A particle in a wavy disc with the harmonics 3, 4 and 6

A hard wall follows (ρ cos t, ρ sin t), with ρ = 1 + 0.15 cos 3t + 0.05 cos 4t + 0.02 cos 6t. Bound the lowest eigenvalue λ of the continuum −∇² inside.

Bounds, including those on the sums u and v, are rounded outwards (lower ones down, upper ones up). Percentages come from the printed bounds.

The area is 1.0127π, so Faber–Krahn gives λ ≥ 5.710. In polar coordinates, these two sums solve −∇²ψ = k²ψ exactly, for k = 2.42 and 2.55:

u = J₀(2.42r) − 0.03 J₁(2.42r) cos θ + 0.01 J₂(2.42r) cos 2θ + 0.91 J₃(2.42r) cos 3θ + 0.9 J₄(2.42r) cos 4θ + 0.16 J₅(2.42r) cos 5θ − 1.1 J₆(2.42r) cos 6θ
v = J₀(2.55r) − 0.08 J₁(2.55r) cos θ − 0.04 J₂(2.55r) cos 2θ + 0.78 J₃(2.55r) cos 3θ + 0.63 J₄(2.55r) cos 4θ + 0.12 J₅(2.55r) cos 5θ − 1.6 J₆(2.55r) cos 6θ

Along the part of the wall that symmetry doesn't repeat, with each term rounded to four decimals and left out if that gives zero:

t | r | u on the wall | v on the wall
0° | 1.220 | −0.2435 − 0.0107 + 0.0049 + 0.2735 + 0.1132 + 0.0064 − 0.0115 = 0.1323 | −0.2954 − 0.0237 − 0.0194 + 0.2561 + 0.0927 + 0.0060 − 0.0221 = −0.0058
15° | 1.131 | −0.1587 − 0.0125 + 0.0041 + 0.1679 + 0.0447 + 0.0012 = 0.0467 | −0.2183 − 0.0294 − 0.0167 + 0.1590 + 0.0369 + 0.0011 = −0.0674
30° | 0.955 | 0.0496 − 0.0140 + 0.0021 − 0.0254 − 0.0019 + 0.0030 = 0.0134 | −0.0157 − 0.0355 − 0.0087 − 0.0213 − 0.0018 + 0.0058 = −0.0772
45° | 0.844 | 0.1995 − 0.0122 − 0.0874 − 0.0330 − 0.0009 = 0.0660 | 0.1372 − 0.0318 − 0.0850 − 0.0278 − 0.0008 = −0.0082
60° | 0.845 | 0.1981 − 0.0086 − 0.0018 − 0.1239 − 0.0166 + 0.0006 − 0.0015 = 0.0463 | 0.1357 − 0.0225 + 0.0077 − 0.1205 − 0.0140 + 0.0006 − 0.0029 = −0.0159
75° | 0.919 | 0.0972 − 0.0043 − 0.0035 − 0.1071 + 0.0223 + 0.0018 = 0.0064 | 0.0323 − 0.0110 + 0.0146 − 0.1036 + 0.0187 + 0.0017 = −0.0473
90° | 1.030 | −0.0447 − 0.0045 + 0.0657 + 0.0046 = 0.0211 | −0.1092 + 0.0185 + 0.0547 + 0.0089 = −0.0271
105° | 1.131 | −0.1587 + 0.0033 − 0.0041 + 0.1679 + 0.0447 − 0.0045 = 0.0486 | −0.2183 + 0.0079 + 0.0167 + 0.1590 + 0.0369 − 0.0042 = −0.0020
120° | 1.145 | −0.1730 + 0.0063 − 0.0024 + 0.2432 − 0.0464 − 0.0025 − 0.0082 = 0.0170 | −0.2317 + 0.0147 + 0.0097 + 0.2299 − 0.0383 − 0.0023 − 0.0158 = −0.0338
135° | 1.056 | −0.0757 + 0.0102 + 0.1461 − 0.0714 + 0.0024 = 0.0116 | −0.1393 + 0.0251 + 0.1394 − 0.0593 + 0.0023 = −0.0318
150° | 0.955 | 0.0496 + 0.0140 + 0.0021 − 0.0254 + 0.0019 + 0.0030 = 0.0452 | −0.0157 + 0.0355 − 0.0087 − 0.0213 + 0.0018 + 0.0058 = −0.0026
165° | 0.919 | 0.0972 + 0.0160 + 0.0035 − 0.1071 + 0.0223 − 0.0005 = 0.0314 | 0.0323 + 0.0411 − 0.0146 − 0.1036 + 0.0187 − 0.0005 = −0.0266
180° | 0.920 | 0.0957 + 0.0166 + 0.0040 − 0.1519 + 0.0447 − 0.0018 − 0.0024 = 0.0049 | 0.0309 + 0.0425 − 0.0169 − 0.1469 + 0.0375 − 0.0018 − 0.0047 = −0.0594

A fine grid with a bound on the second derivative proves u ≥ 0.0041 and v ≤ −0.0011 on the whole wall. As v(0) = 1, a nodal domain of v lies inside, so λ ≤ 2.55² = 6.5025. If u were negative somewhere inside, that nodal domain would have the level 2.42², and so by Faber–Krahn an area of at least 0.9874π. For r ≤ 0.2, |Jₘ(x)| ≤ (x/2)ᵐ/m! gives u ≥ J₀(0.484) − 0.010 > 0. The remaining area 0.9727π is too small. So u is positive, and by Barta λ ≥ 2.42² = 5.8564. Linear programs for the coefficients, which must leave a margin for the gaps in the grid, give:

highest order | lower | upper | gap/upper | time
0 | 3.88 | 8.36 | 54% | 0.2 s
1 | 4.19 | 7.72 | 46% | 0.4 s
2 | 4.20 | 7.61 | 45% | 0.4 s
4 | 5.89 | 6.50 | 9.4% | 0.6 s
7 | 6.06 | 6.32 | 4.1% | 0.8 s
11 | 6.13 | 6.24 | 1.8% | 1.2 s
17 | 6.169 | 6.204 | 0.56% | 1.8 s

The best lower bound, 6.169, beats Faber–Krahn by 8.0%.